Sharing out the kinetic energy in H₅⁴⁺ as a piece of the face-centred cubic lattice

Nuclei 1–5, each of charge 1, are fixed at (0,0,1), (0,1,0), (1,1,1), (1,2,2) and (2,2,1), in units of 2/√2. An electron in ℝ³, at distances r₁, …, r₅ from them, has H = −½Δ − 1/r₁ − … − 1/r₅ in atomic units. How well do fragments of fewer than 5 nuclei bound its ground energy E from below?

Bounds are rounded outwards (lower ones down, upper ones up). Gaps, and the percentages of them closed, come from the printed bounds.

The point group C₂ makes the sites within {1,5} and {2,4} equivalent. The distances are
site | to 1 | to 2 | to 3 | to 4 | to 5
1 | 0 | 2 | 2 | 3.46 | 4
2 | 2 | 0 | 2 | 3.46 | 3.46
3 | 2 | 2 | 0 | 2 | 2

If H is an average of Hamiltonians with charges on fewer sites, E is at least the average of their ground energies, since H's ground state is a trial state for each of these fragments. If each fragment's weight is shared among its images under C₂, it's enough to match the total charges 2 on {1,5}, 2 on {2,4} and 1 on {3}. Single atoms do best with charge 5 each and the weights 2/5, 2/5 and 1/5, which gives E ≥ −12.5. For more sites, a search with linear programs picks weights, and charges in steps of 0.5. Beyond pairs it skips some sets of sites, favouring the most spread out. Pairs are certified in spheroidal coordinates, larger fragments by Birman–Schwinger.

With nearest-neighbour pairs:
−½Δ − 2.5/r₁ − 2.5/r₂ (sites 2 apart) ≥ −4.528, weight 3/5
−½Δ − 2.5/r₁ − 2.5/r₃ (sites 2 apart) ≥ −4.528, weight 1/5
−½Δ − 2.5/r₂ − 2.5/r₃ (sites 2 apart) ≥ −4.528, weight 1/5
The charges add up: (3/5)(2.5) + (1/5)(2.5) = 2 on {1,5}; (3/5)(2.5) + (1/5)(2.5) = 2 on {2,4}; (1/5)(2.5) + (1/5)(2.5) = 1 on {3}. So E ≥ −(3/5)(4.528) − (1/5)(4.528) − (1/5)(4.528) ≥ −4.528.

With all pairs:
−½Δ − 2.5/r₁ − 2.5/r₅ (sites 4 apart) ≥ −3.754, weight 2/5
−½Δ − 2.5/r₂ − 2.5/r₃ (sites 2 apart) ≥ −4.528, weight 2/5
−½Δ − 2.5/r₂ − 2.5/r₄ (sites 3.46 apart) ≥ −3.857, weight 1/5
The charges add up: (2/5)(5) = 2 on {1,5}; (2/5)(2.5) + (1/5)(5) = 2 on {2,4}; (2/5)(2.5) = 1 on {3}. So E ≥ −(2/5)(3.754) − (2/5)(4.528) − (1/5)(3.857) ≥ −4.085.

With triples:
−½Δ − 1.5/r₁ − 1.5/r₂ − 1.5/r₅ (sites 2, 4, 3.46 apart) ≥ −2.472, weight 2/7
−½Δ − 1.5/r₁ − 1/r₃ − 1.5/r₅ (sites 2, 4, 2 apart) ≥ −2.166, weight 1/7
−½Δ − 2/r₁ − 1.5/r₃ − 2/r₅ ≥ −3.416, weight 5/28
−½Δ − 2/r₂ − 1.5/r₃ − 2/r₄ (sites 2, 3.46, 2 apart) ≥ −3.500, weight 11/28
The charges add up: (2/7)(3) + (1/7)(3) + (5/28)(4) = 2 on {1,5}; (2/7)(1.5) + (11/28)(4) = 2 on {2,4}; (1/7)(1) + (5/28)(1.5) + (11/28)(1.5) = 1 on {3}. So E ≥ −(2/7)(2.472) − (1/7)(2.166) − (5/28)(3.416) − (11/28)(3.500) ≥ −3.001.

With quadruples:
−½Δ − 1/r₁ − 1/r₂ − 1/r₃ − 1.5/r₄ (sites 2, 2, 3.46, 2, 3.46, 2 apart) ≥ −2.397, weight 2/9
−½Δ − 1.5/r₁ − 1.5/r₂ − 1.5/r₃ − 1.5/r₄ ≥ −3.566, weight 2/9
−½Δ − 1/r₁ − 1/r₂ − 1/r₃ − 1.5/r₅ (sites 2, 2, 4, 2, 3.46, 2 apart) ≥ −2.359, weight 4/9
−½Δ − 1.5/r₁ − 1.5/r₂ − 1.5/r₄ − 1.5/r₅ (sites 2, 3.46, 4, 3.46, 3.46, 2 apart) ≥ −2.983, weight 1/9
The charges add up: (2/9)(1) + (2/9)(1.5) + (4/9)(2.5) + (1/9)(3) = 2 on {1,5}; (2/9)(2.5) + (2/9)(3) + (4/9)(1) + (1/9)(3) = 2 on {2,4}; (2/9)(1) + (2/9)(1.5) + (4/9)(1) = 1 on {3}. So E ≥ −(2/9)(2.397) − (2/9)(3.566) − (4/9)(2.359) − (1/9)(2.983) ≥ −2.705.

All 5 nuclei together, with 11 Sturmian shells each, give −2.5424 ≤ E ≤ −2.5365 in 3.4 s. Gaps are measured from −2.5365.
fragments | site sets tried | lower | gap/(−E) | previous gap closed | added time
atoms | 3 | −12.5 | 393% | – | –
nearest-neighbour pairs | 3 | −4.528 | 79% | 80% | 0.1 s
all pairs | 6 | −4.085 | 61% | 22% | 0.2 s
triples | 5 | −3.001 | 18% | 70% | 14 s
quadruples | 3 | −2.705 | 6.6% | 64% | 12 s

By weight, the chosen pairs are 3.09 apart, against 2.64 over all 10 pairs. Searching again without one pair and its equivalents takes −4.085 to −4.126 for {1,5}, −4.105 for {2,3} and −4.105 for {2,4}. The pair bound lets each fragment choose its own state, with these uncertified moments:
state | ⟨−½Δ⟩ | ⟨1/r⟩ at 1,5 | ⟨1/r⟩ at 2,4 | ⟨1/r⟩ at 3
{1,5}, charges 2.5, 2.5 | 3.10 | 1.37 | – | –
{2,3}, charges 2.5, 2.5 | 2.76 | – | 1.46 | 1.46
{2,4}, charges 2.5, 2.5 | 3.07 | – | 1.39 | –
all 5 | 0.66 | 0.530 | 0.559 | 1.02
On average they pay 2.96 of kinetic energy for 7.05 of attraction, where the real state pays 0.66 for 3.2.

The nuclei repel by at least 4.116, so the −4.528 from nearest-neighbour pairs, unlike the atoms' bound, puts this geometry above −0.5, the energy of hydrogen and 4 distant bare nuclei.